Barta's bound for the Heisenberg model on a 16-site fragment of the simple cubic lattice

For 16 spins 1/2, H = Σ Sᵢ·Sⱼ over 21 bonds: 1–2, 1–7, 2–8, 3–4, 3–13, 4–14, 5–6, 5–7, 6–8, 7–8, 7–10, 8–11, 9–10, 10–11, 10–13, 11–12, 11–14, 13–14, 13–15, 14–16, 15–16. Bound the lowest energy E with total Sᶻ = 0, and the step from E to the lowest energy with Sᶻ = 1.

Bounds are rounded outwards (lower ones down, upper ones up) unless marked “about”. Errors and the step's range come from the printed bounds.

Rotating the sublattice {1,3,5,8,10,12,14,15} by π about z (Marshall) makes every exchange element −1/2, so E ≥ min Hψ/ψ for any ψ > 0 on the 12,870 configurations with 8 spins down. By Lieb–Mattis the ground state has spin (8 − 8)/2 = 0, so E is its energy. If a counts antiparallel bonds, ψ = 1 has Hψ/ψ = 5.25 − a. As a is at most 21 and averages 21×2×8×8/(16×15) = 56/5, −15.75 ≤ E ≤ −5.950.

Take ψ = tᵃ with t = 1.3. Exchanging an antiparallel bond's spins adds −½t^(the change in a) to the diagonal energy. The worst configuration at each a:
a | configurations | down spins of the worst | Hψ/ψ
21 | 2 | {1,3,5,8,10,12,14,15} | −5.25 − ½(4t⁻² + 2t⁻³ + 8t⁻⁴ + 7t⁻⁶) ≥ −9.015
19 | 14 | {2,3,6,7,9,11,14,15} | −4.25 − ½(2t⁻¹ + 10t⁻² + 6t⁻⁴ + t⁻⁶) ≥ −9.132
18 | 24 | {2,3,6,7,10,11,14,15} | −3.75 − ½(2t + 10t⁻² + 6t⁻⁴) ≥ −9.059
17 | 98 | {1,3,5,8,9,11,14,15} | −3.25 − ½(t² + 2t + 14t⁻²) ≥ −9.538
16 | 184 | {1,4,5,8,10,11,13,15} | −2.75 − ½(t² + 2t + 3 + 7t⁻² + 3t⁻⁴) ≥ −8.992
15 | 526 | {2,4,6,7,10,12,13,15} | −2.25 − ½(3t² + 2t + 2 + 8t⁻²) ≥ −9.452
14 | 840 | {1,3,5,8,10,11,13,15} | −1.75 − ½(t⁴ + 3t² + 2t + 5t⁻² + 3t⁻⁴) ≥ −9.018
13 | 1702 | {2,3,6,7,10,12,13,15} | −1.25 − ½(t⁶ + 3t² + 2t + 7t⁻²) ≥ −9.570
12 | 2124 | {2,3,5,8,10,11,13,15} | −0.75 − ½(t⁴ + 4t² + 2t + 3 + 2t⁻²) ≥ −8.950
11 | 2578 | {2,3,5,7,10,12,13,15} | −0.25 − ½(t⁶ + 5t² + 2t + 2 + t⁻²) ≥ −9.485
10 | 1976 | {2,3,6,8,10,11,13,15} | 0.25 − ½(2t⁴ + 6t² + 2t) ≥ −8.977
9 | 1610 | {1,3,5,7,10,12,13,15} | 0.75 − ½(2t⁶ + 5t² + 2t) ≥ −9.602
8 | 774 | {1,3,5,7,9,10,12,13} | 1.25 − ½(t⁶ + 2t⁴ + 4t² + t) ≥ −8.050
7 | 294 | {1,3,5,7,9,10,13,15} | 1.75 − ½(3t⁶ + 4t²) ≥ −8.871
6 | 72 | {2,5,7…12} | 2.25 − ½(2t⁶ + 2t² + 2) ≥ −5.267
5 | 36 | {1,2,3,5…9} | 2.75 − ½(t⁶ + t⁴ + t² + t + 1) ≥ −3.087
4 | 12 | {1…8} | 3.25 − ½(2t⁶ + 2t⁴) ≥ −4.433
3 | 4 | {1,2,5…10} | 3.75 − ½(2t⁴ + t²) ≥ 0.048
So E ≥ −9.602. Raising t worsens the row a = 9, and lowering it a = 17. Numerically, those values of a hold 0.22% and 19% of the true state's weight.

For comparison, H is the sum of the stars of 1, 2 and 4 bonds around {1,3,5,8,10,12,14,15}, with the minima −(1 + 2)/4, −(2 + 2)/4 and −(4 + 2)/4, so E ≥ −0.75 − 4×1 − 3×1.5 = −9.25.

The eigenvector certifies −8.31238 ≤ E ≤ −8.31237. Barta's and Rayleigh's bounds, each optimized, with parameters counted after symmetry and errors relative to that upper end:
  tᵃ (1 parameter): −9.545 (15%) and −7.687 (7.5%)
  a factor per bond (6 parameters): −8.885 (6.9%) and −7.989 (3.9%)
  + pairs at distance 2 (13 parameters, 0.1 s): −8.654 (4.1%) and −8.171 (1.7%)
  + all pairs (20 parameters, 0.2 s): −8.578 (3.2%) and −8.288 (0.29%)
Rayleigh's best t is about 1.424, and at its unrounded value Barta's bound is about −14.8.

With 7 spins down, such functions give [−8.261, −7.888]. So by them alone the singlet–triplet gap lies between −8.261 + 8.288 = 0.027 and −7.888 + 8.578 = 0.69. That sector's eigenvector certifies [−7.91416, −7.91415], and the two eigenvectors narrow the difference to [0.39821, 0.39823].